Is there a gap in a weighted Motzkin chain?

Each site of an infinite chain has the states |0⟩, |u⟩, |d⟩, and H = Σhᵢ, where hᵢ acts on 2 consecutive sites as P₁ + P₂ + P₃, with orthogonal projectors on
P₁: |0u⟩ − |u0⟩
P₂: 2|d0⟩ − 3|0d⟩
P₃: |00⟩ − |ud⟩
Bound Δ, the infimum of the positive spectrum over all finite defects and domain walls between zero-energy states.

Lower bounds on the levels εₘ are rounded down.

The moves conserve the count N(u) − N(d). Up to period 3, the repeating patterns on which no term acts are u and d.

On 3 sites, h₁+h₂ splits the strings on which it acts into connected classes:
000 0ud u0d ud0: [[26,−13,0,−13], [−13,26,−13,0], [0,−13,31,−12], [−13,0,−12,21]]/26, characteristic polynomial 104x⁴ − 416x³ + 520x² − 208x + 1, eigenvalues 0.00487, 0.901, 1.10, 2.00
00u 0u0 u00 uud udu: [[2,−1,0,0,−1], [−1,2,−1,0,0], [0,−1,2,−1,0], [0,0,−1,1,0], [−1,0,0,0,1]]/2, characteristic polynomial x(4x² − 6x + 1)(4x² − 10x + 5), eigenvalues 0, (3 − √5)/4, (5 − √5)/4, (3 + √5)/4, (5 + √5)/4
00d 0d0 udd d00 dud: [[31,−12,−13,0,0], [−12,26,0,−12,0], [−13,0,13,0,0], [0,−12,0,21,−13], [0,0,0,−13,13]]/26, characteristic polynomial x(338x⁴ − 1352x³ + 1787x² − 870x + 115), eigenvalues 0, 0.207, 0.709, 1.29, 1.79
0uu u0u uu0: [[1,−1,0], [−1,2,−1], [0,−1,1]]/2, eigenvalues 0, 1/2, 3/2
0du d0u du0: [[18,−12,0], [−12,21,−13], [0,−13,13]]/26, characteristic polynomial x(13x² − 26x + 11), eigenvalues 0, (13 − √26)/13, (13 + √26)/13
0dd d0d dd0: [[9,−6,0], [−6,13,−6], [0,−6,4]]/13, eigenvalues 0, 7/13, 19/13

Lower bounds. Let εₘ be the least nonzero level of m consecutive terms with open ends. Terms more than 1 apart commute, so their products are ≥ 0, and ‖h‖ ≤ 1. Squaring the block and adding its translates, as Knabe did, then gives Δ ≥ (mεₘ − 1)/(m − 1), which no length below makes positive. A semidefinite program also looks for a γ for which H² − γH splits into positive m-term pieces and positive distant products, so Δ ≥ γ.
m | largest matrix | εₘ ≥ | in the class of | unknowns in the program | γ | seconds
2 | 5 | 0.00486 | 000 | 3 | fails (≈ −0.70) | 0.02
3 | 12 | 0.00332 | 000u | 39 | fails (≈ −0.085) | 0.04
4 | 30 | 0.00242 | 000uu | 333 | fails (≈ −0.024) | 0.1
5 | 76 | 0.00184 | 000uuu | – | not run | 0.04
6 | 196 | 0.00145 | 000uuuu | – | not run | 0.2

Upper bounds. H maps a finite defect in such patterns only to other shapes and positions of it, and any positive level among these is at least Δ (z is the Bloch phase per step, tried at ±1). A search of hundreds of defects for low levels gave these examples:
- …ddd 0 ddd… only hops, in steps of 1. On it 13H = 13 − 6z − 6z⁻¹. At z = 1 this is 1/13.
- …uuu 0 uuu… only hops, in steps of 1. On it 2H = 2 − z − z⁻¹. Its rank is 0 at z = 1 but 1 at z = −1. So a band rises continuously from zero, as about 0.50 times the squared change in wave number.

Hence Δ = 0, and no block of any length could give a positive bound.